Bound states of a network with ten attractive vertices and two leads

The wires are AC, CD, CE, EF, IJ of length 1; AB, JK of length 2; DG, EH, FI, HL, IL of length 3. Half-infinite leads start at B and G. A continuous ψ has the energy ∫ψ′² + Σαψ(vertex)², with α = −1 at A, B, E, F, G, H, I, J, K and L; α = 2 at C and D. Count the levels λ = −κ² below the continuum, and bound them.

Bounds on λ and κ are rounded outwards (lower ones down, upper ones up), and for the supersolution κ coth κℓ is rounded down and κ/sinh κℓ up. Percentages and factors come from the printed bounds, and are rounded up.

For given vertex values, named after the vertices, the least energy is approached with ψ linear on the wires and nearly constant on the leads:

A²/2 − B²/2 + 5C² + 10D²/3 + 4E²/3 + F²/3 − 2G²/3 − H²/3 + 2I²/3 + J²/2 − K²/2 − L²/3 − AB − 2AC − 2CD − 2CE − 2DG/3 − 2EF − 2EH/3 − 2FI/3 − 2HL/3 − 2IJ − 2IL/3 − JK
= −(1/2)(B + A)² + (A − C)² − (2/3)(G + D/2)² + (7/2)(D − 2C/7)² + (26/7)(C − 7E/26)² − (1/2)(K + J)² + (J − I)² + (83/78)(E − 78F/83 − 26H/83)² − (151/249)(F + 78H/151 + 83I/151)² − (125/453)(H − 78I/125 + 151L/125)² − (16/375)(I + 203L/16)² + (111/16)L².

With six negative squares, there are exactly six negative levels.

Cutting every wire at its midpoint lowers all levels, and forcing ψ = 0 at a vertex's neighbours raises the lowest. Either way, each attractive vertex is left at the centre of a star, whose κ solves one equation.

vertex | cut star | pinned star
A, J | κ[tanh(κ/2) + tanh(κ)] = 1, κ ≤ 0.888 | unbound: Σ1/ℓ = 3/2 ≥ 1
B | κ[1 + tanh(κ)] = 1, κ ≤ 0.64 | κ[1 + coth(2κ)] = 1, κ ≥ 0.398
E | κ[2 tanh(κ/2) + tanh(3κ/2)] = 1, κ ≤ 0.693 | unbound: Σ1/ℓ = 7/3 ≥ 1
F | κ[tanh(κ/2) + tanh(3κ/2)] = 1, κ ≤ 0.816 | unbound: Σ1/ℓ = 4/3 ≥ 1
G | κ[1 + tanh(3κ/2)] = 1, κ ≤ 0.587 | κ[1 + coth(3κ)] = 1, κ ≥ 0.47
H, L | κ[2 tanh(3κ/2)] = 1, κ ≤ 0.661 | κ[2 coth(3κ)] = 1, κ ≥ 0.429
I | κ[tanh(κ/2) + 2 tanh(3κ/2)] = 1, κ ≤ 0.589 | unbound: Σ1/ℓ = 5/3 ≥ 1
K | κ[tanh(κ)] = 1, κ ≤ 1.2 | κ[coth(2κ)] = 1, κ ≥ 0.957

So −1.44 ≤ λ₁ ≤ −0.915.

For given vertex values, the least energy plus κ²∫ψ² is a quadratic form. Its matrix Q has the diagonal α + κ×(leads) + Σκ coth κℓ and the off-diagonals −κ/sinh κℓ. At κ = 1.04, (κ coth κℓ, κ/sinh κℓ) is (1.336, 0.841) for ℓ = 1; (1.072, 0.264) for ℓ = 2; (1.044, 0.093) for ℓ = 3. Rounded down and applied to (1, 1, 1, 1, 1, 1, 1, 1, 2, 5, 20, 1), Q gives

A: 1.408×1 − 0.264×1 − 0.841×1 = 0.303
B: 1.112×1 − 0.264×1 = 0.848
C: 6.008×1 − 0.841×(1 + 1 + 1) = 3.485
D: 4.380×1 − 0.841×1 − 0.093×1 = 3.446
E: 2.716×1 − 0.841×(1 + 1) − 0.093×1 = 0.941
F: 1.380×1 − 0.841×1 − 0.093×2 = 0.353
G: 1.084×1 − 0.093×1 = 0.991
H: 1.088×1 − 0.093×(1 + 1) = 0.902
I: 2.424×2 − 0.093×(1 + 1) − 0.841×5 = 0.457
J: 1.408×5 − 0.841×2 − 0.264×20 = 0.078
K: 0.072×20 − 0.264×5 = 0.12
L: 1.088×1 − 0.093×(1 + 2) = 0.809

Such a positive vector with no negative row (a supersolution) makes Q positive semidefinite, so λ₁ ≥ −1.0816. In general Q has one negative pivot for each level below −κ². Take the pivots from A to L.

At κ = 1.031 they are 1.40, 1.05, 5.46, 4.24, 2.56, 1.09, 1.06, 1.07, 2.39, 1.10, 0.00029, 0.835, and at 1.03 the negative one is K's −0.00087, so −1.0630 ≤ λ₁ ≤ −1.0609.
At κ = 0.622 they are 0.860, 0.179, 3.34, 3.51, 1.62, 0.235, 0.263, 0.225, 1.22, 0.141, −1.35, 0.0031, and at 0.621 the negative ones are K's −1.4 and L's −0.0059, so −0.3869 ≤ λ₂ ≤ −0.3856.
At κ = 0.571 they are 0.807, 0.067, 0.836, 2.64, 0.312, −2.16, 0.171, 0.265, 1.33, 0.131, −1.56, 0.0072, and at 0.57 the negative ones are E's −0.12, K's −1.7 and L's −0.015, so −0.3261 ≤ λ₃ ≤ −0.3249.
At κ = 0.481 they are 0.721, −0.130, 6.47, 3.47, 1.54, 0.013, −0.00095, 4.24, 1.24, −0.026, 6.90, 0.028, and at 0.48 the negative ones are B's −0.13, G's −0.0035, J's −0.056 and L's −0.12, so −0.23137 ≤ λ₄ ≤ −0.23040.
At κ = 0.471 they are 0.713, −0.152, 6.17, 3.45, 1.52, −0.0086, −0.011, 4.15, 1.19, −0.070, 2.33, 0.0012, and at 0.47 the negative ones are B's −0.15, F's −0.011, G's −0.013, J's −0.075 and L's −0.0060, so −0.22185 ≤ λ₅ ≤ −0.22090.
At κ = 0.375 they are 0.637, −0.361, 5.00, 3.32, 1.35, −0.195, −0.183, 0.070, 0.278, −2.80, −0.335, 0.0049, and at 0.374 the negative ones are B's −0.36, F's −0.20, G's −0.19, J's −3.2, K's −0.35 and L's −0.0054, so −0.14063 ≤ λ₆ ≤ −0.13987.

Against those upper bounds, κ² of the deepest cut stars overstates the binding energies by at most 36%, a factor of 2.1, a factor of 2.5, a factor of 2.9, a factor of 2.2 and a factor of 3.2, and the supersolution, with κ set just above the numerical ground state's, overstates the first by at most 2.0%.